Exactly solvable pieces for the SU(4) Heisenberg model on a bond-depleted body-centred cubic lattice, J = (1, 1, 1/3)

SU(4) spins, each with four colours, sit on an infinite body-centred cubic lattice with 1/8 of its bonds removed. Its 3D cell has four sites (A1, A2, B1, B2), and A2(−1,0,0) is A2 shifted by (−1,0,0) cells. Each cell's 14 bonds form three symmetry classes:
class 1, J₁ = 1: A1–A2, A1–A2(−1,0,0), A1–A2(0,1,0), A1–A2(−1,1,0) (making sheets)
class 2, J₂ = 1: B1–B2, B1–B2(1,0,0) (making chains)
class 3, J₃ = 1/3: A1–B1, A1–B1(−1,0,0), A1–B2(0,0,−1), A1–B2(1,0,−1), A2–B1(0,−1,−1), A2–B1(1,−1,−1), A2–B2, A2–B2(1,0,0) (making sheets)
H = Σ J Pᵢⱼ counts each bond once, and Pᵢⱼ swaps two sites' colours. Bound the ground-state energy per site, e.

Decimal bounds are rounded outwards (lower ones down, upper ones up). Gaps and percentages come from the printed numbers.

Let pₖ be the mean of ⟨P⟩ over class k. The classes have 1, 1/2 and 2 bonds per site, so e = p₁ + (1/2)p₂ + (2/3)p₃. An operator inequality on a small piece, averaged over its symmetry copies, constrains p₁, p₂ and p₃ in any state. Minimizing e under such constraints gives a lower bound. A piece's sites are numbered as listed. The sum C of all swaps within a set equals Σ (column − row) over the boxes of its Young diagram, which has at most four rows, and subsets' diagrams combine by the Littlewood–Richardson rule. Diagrams are given by row lengths, in the order of the C terms.

Single bonds allow −1 ≤ p₁, p₂, p₃ ≤ 1, so e ≥ −13/6, with the optimum p = (−1, −1, −1).

Stars.
(a) On the four-arm star {A1, A2, A2(−1,0,0), A2(0,1,0), A2(−1,1,0)}, P₁₂+P₁₃+P₁₄+P₁₅ = C(1…5) − C(2…5) has minimum −3, at [2,1³] [2,1,1] (C = −5, −2), and next −2, for example at [2,2,1] [2,2] (C = −2, 0). Its four bonds of class 1 give 4p₁ ≥ −3, which the last optimum's −4 violates.
(b) On the eight-arm star {A1, A2, B1, A2(−1,0,0), A2(0,1,0), B1(−1,0,0), B2(0,0,−1), A2(−1,1,0), B2(1,0,−1)}, P₁₂+P₁₃+P₁₄+P₁₅+P₁₆+P₁₇+P₁₈+P₁₉ = C(1…9) − C(2…9) has minimum −3, at [3,3,2,1] [3,3,2] (C = −3, 0), [4,2,2,1] [4,2,2] (C = −1, 2), [4,3,1,1] [4,3,1] (C = 1, 4) and others, and next −2. Its bonds 1–2, 1–4, 1–5, 1–8 (class 1) and 1–3, 1–6, 1–7, 1–9 (class 3) give 4p₁ + 4p₃ ≥ −3, which the last optimum's −8 violates.
By p₂ ≥ −1, (a) and (b), e = (1/2)p₂ + (1/12)(4p₁) + (1/6)(4p₁ + 4p₃) ≥ −1/2 − 1/4 − 1/2 = −5/4, now at p = (−3/4, −1, 0).

Complete multipartite pieces.
(c) On the complete bipartite graph of 2 + 3 sites {A1, A1(1,0,0), A2, B1, A2(0,1,0)}, P₁₃+P₁₄+P₁₅+P₂₃+P₂₄+P₂₅ = C(1…5) − C(3…5) − C(1,2) has minimum −4, at [2,1³] [2,1] [1,1] (C = −5, 0, −1), and next −3, for example at [2,1³] [1³] [2] (C = −5, −3, 1). Its bonds 1–3, 1–5, 2–3, 2–5 (class 1) and 1–4, 2–4 (class 3) give 4p₁ + 2p₃ ≥ −4, which the last optimum's −3 satisfies.
They gain nothing, as p = (−3/4, −1, 0) still satisfies all 10 inequalities kept for these pieces. The others aren't listed here.

Trial states give upper bounds.
A group of n sites, antisymmetrized in n colours, has P = −1 inside. Between groups of n and m sites with s colours in common, ⟨P⟩ = s/(nm).
Colour {A1, A2(0,1,0), A1(1,1,0)} with 1,2,3, {A2, A1(1,0,0), A2(1,1,0)} with 1,3,4, {B1, B1(1,0,0), B2(1,0,0)} with 1,2,4 and {B2, B1(−1,0,0), B2(−1,0,0)} with 2,3,4, and repeat by (2,0,−1), (1,−1,0) and (0,1,1). Then p₁ = (4 × (−1) + 8 × 2/9)/12 = −5/27, p₂ = (4 × (−1) + 2 × 2/9)/6 = −16/27 and p₃ = 2/9, so e ≤ −1/3 < −0.3333.
Colour {A1, A2, A1(0,−1,0), A2(−1,0,0)} with 1,2,3,4 and {B1, B2, B1(−1,0,0), B2(−1,0,0)} with 1,2,3,4, and repeat by (1,0,−1), (1,−1,0) and (0,1,1). Then p₁ = (4 × (−1) + 4 × 1/4)/8 = −3/8, p₂ = (3 × (−1) + 1/4)/4 = −11/16 and p₃ = 1/4, so e ≤ −53/96 < −0.5520.
Random colours have e = 13/24, and the second state gains 35/32 on that.

Each row keeps the pieces above it, except in the last column. Gaps run from the exact fractions above to the −53/96 of the second state, relative to that gain.
pieces added | inequalities kept for these pieces (the strongest for each left side) | e ≥ | gap | e ≥ from these and single bonds
single bonds | 6 | −2.1667 | 148% | −2.1667
stars | 12 | −1.2500 | 64% | −1.2500
complete multipartite pieces | 10 | −1.2500 | 64% | −1.5000
The last column also rests on:
  4p₁ + 4p₃ ≥ −4, from equal weights on the complete bipartite graph of 2 + 4 sites {A1, A1(1,0,0), A2, B1, A2(0,1,0), B2(1,0,−1)}
  for complete multipartite pieces, e = (1/2)p₂ + (1/6)(4p₁ + 2p₃) + (1/12)(4p₁ + 4p₃) ≥ −1/2 − 2/3 − 1/3 = −3/2
Of the inequalities kept in all rows together, 18 aren't printed above, as no bound in the table needs them.

So −1.2500 ≤ e ≤ −0.5520. The second state leaves slack 5/16 in p₂ ≥ −1, 3/2 in (a) and 5/2 in (b). Multiplied by 1/2, 1/12 and 1/6, that is 22%, 18% and 60% of the gap of 67/96. With e ≤ −53/96, single bonds and the lettered inequalities force −0.750 ≤ p₁ ≤ 0.615; p₂ ≤ 0.396.

With unweighted pieces alone, the bound depends on the number of colours as follows:
colours | inequalities that decide | e ≥
2 | 4p₁ ≥ −1 (four-arm star); 2p₂ + 2p₃ ≥ −1 (four-arm star); 2p₂ + 4p₃ ≥ −1 (six-arm star) | −1/2
3 | 4p₁ ≥ −2 (four-arm star); 2p₂ + 2p₃ ≥ −2 (four-arm star); 2p₂ + 4p₃ ≥ −2 (six-arm star) | −1
4 | p₂ ≥ −1 (bond); 4p₁ ≥ −3 (four-arm star); 4p₁ + 4p₃ ≥ −3 (eight-arm star) | −5/4
5 | p₁ ≥ −1 (bond); p₂ ≥ −1 (bond); 4p₁ + 4p₃ ≥ −4 (eight-arm star) | −3/2
6 | p₁ ≥ −1 (bond); p₂ ≥ −1 (bond); 4p₁ + 4p₃ ≥ −5 (eight-arm star) | −5/3
8 | p₁ ≥ −1 (bond); p₂ ≥ −1 (bond); 4p₁ + 4p₃ ≥ −7 (eight-arm star) | −2